Quantum bond vibrations in a C₁₈H₁₂ skeleton with one four-membered ring, two six-membered rings and one eight-membered ring

In a Su–Schrieffer–Heeger model without Coulomb terms, 18 π electrons in all, each of spin ½, move on 18 carbon atoms, bonded along 1–2–3–4–5–6–7–8–5, 1–6, 3–14–13–12–11–10–9–4, 10–18–17–16–15–11. The one-electron matrix h has −t on each of the 21 bonds, and each t is the coordinate of its own untruncated oscillator, with the potential (t − 1)²/κ and the quantum ω. In units of an unstrained bond's hopping, κ = 0.5 and ω = 0.1. Enclose the ground energy E, counted from the free oscillators' zero-point energy.

Bounds are rounded outwards (lower ones down, upper ones up), and both terms of a bond's energy are rounded so as to lower it. The tables' gaps come from the printed numbers.

At t = 1, det(x + h) = x¹⁸ − 21x¹⁶ + 178x¹⁴ − 789x¹² + 1981x¹⁰ − 2841x⁸ + 2207x⁶ − 793x⁴ + 79x² − 1. The occupied Hückel levels are −2.484, −2.220, −1.821, −1.527, −1.392, −1.118, −0.959, −0.360, −0.121, which before rounding give −24.005. A Lewis structure that doubles 1–2, 3–14, 4–9, 5–8, 6–7, 10–18, 11–15, 12–13, 16–17, at t = 1.5, gives E ≤ −9·2.5 = −22.5.

At any geometry the electrons' energy is at least −tr|X|, with X = h − μ, and tr|X| ≤ tr(A + XA⁻¹X)/2 for every matrix A > 0. That is quadratic in the t's, so H lies above a set of softened harmonic oscillators. For μ = 0 and a diagonal A, each atom adds −A/2. A bond gains −ct², with c the mean of 1/A on its two atoms, and its ground energy is −c/(1 − κc) + (ω/2)(√(1 − κc) − 1).
A = 2, as in McClelland's bound, gives E ≥ −18·1 − 21(0.6667 + 0.0067) = −32.1414. Better, take A = 1.9 on the twelve atoms with two bonds and 2.3 on the six atoms with three bonds:
seven bonds of type 2–2: c = 10/19, 1 − κc = 14/19, energy −0.7143 − 0.0071
ten bonds of type 2–3: c = 210/437, 1 − κc = 332/437, energy −0.6326 − 0.0065
four bonds of type 3–3: c = 10/23, 1 − κc = 18/23, energy −0.5556 − 0.0058
So E ≥ −(12·1.9 + 6·2.3)/2 − 7·0.7214 − 10·0.6391 − 4·0.5614 = −31.9864.

From above, relaxing the bonds to t = 1 + κp, with p the bond order, moves the levels to −3.15, −2.84, −2.33, −1.98, −1.83, −1.45, −1.29, −0.55, −0.20, at an elastic cost of 3.658. From the unrounded levels, that determinant gives E ≤ −27.594, and mixing in states with one phonon and one electron–hole pair gives E ≤ −27.656 (40 ms). The unrounded levels' HOMO–LUMO gap goes from 0.243 to 0.402. The tables give upper minus lower bound relative to the upper bound's gain over Hückel, here 3.651. The choice A = |X|, with μ at the Fermi level, makes the inequality exact at one geometry. At the relaxed one its diagonal is 1.73, 1.64, 1.99, 2.00, 1.80, 1.86, 1.50, 1.53, 1.49, 2.02, 1.99, 1.56, 1.72, 1.58, 1.70, 1.73, 1.74, 1.68. The first two rows are worked above, and the last bound is a separate certificate with a full matrix A.
A | E ≥ | gap
a number | −32.1414 | 123%
by number of bonds | −31.9864 | 119%
|X| with every t ≈ 1.28 | no bound: the oscillators are unstable | undefined
|X| at the relaxed geometry | no bound: the oscillators are unstable | undefined
optimized (10 ms) | −27.948 | 8.0%

The optimized A leaves frequencies of 0.29 to 0.89 times ω. Against the determinant it loses 0.354, 11% of that in the potential's minimum and 89% in zero-point energy, while the phonon admixture gains 0.062. Uncertified:
bonds | Hückel p | relaxed t | mean t in the lower bound
1–2 | 0.59 | 1.27 | 1.29
1–6 | 0.70 | 1.38 | 1.35
2–3 | 0.65 | 1.36 | 1.33
3–4 | 0.39 | 1.19 | 1.19
3–14 | 0.53 | 1.23 | 1.26
4–5 | 0.64 | 1.35 | 1.32
4–9, 10–18 | 0.54 | 1.24 | 1.27
5–6 | 0.31 | 1.17 | 1.19
5–8 | 0.48 | 1.18 | 1.18
6–7 | 0.46 | 1.17 | 1.17
7–8 | 0.65 | 1.39 | 1.38
9–10 | 0.60 | 1.34 | 1.29
10–11 | 0.46 | 1.21 | 1.23
11–12 | 0.57 | 1.33 | 1.28
11–15 | 0.56 | 1.25 | 1.28
12–13 | 0.62 | 1.27 | 1.31
13–14 | 0.67 | 1.37 | 1.33
15–16, 17–18 | 0.72 | 1.39 | 1.36
16–17 | 0.59 | 1.26 | 1.29

one change | range of relaxed t | E ≥, relaxed A | E ≥, optimized A | E ≤ | gap
ω = 0.03 | as above | unstable | −27.714 | −27.614 | 2.8%
ω = 0.3 | as above | unstable | −28.510 | −27.758 | 20%
ω = 0.5 | as above | unstable | −28.999 | −27.841 | 30%
ω = 1 | as above | unstable | −30.078 | −28.001 | 52%
κ = 0.1 | 1.03 to 1.07 | −24.804 | −24.800 | −24.732 | 9.4%
κ = 0.2 | 1.06 to 1.15 | −25.601 | −25.589 | −25.459 | 8.9%
κ = 0.3 | 1.09 to 1.22 | −26.401 | −26.375 | −26.188 | 8.6%
κ = 1.2 | 1.21 to 2.12 | unstable | −33.544 | −33.018 | 5.8%
κ = 1.5 | 1.22 to 2.43 | unstable | −35.995 | −35.406 | 5.2%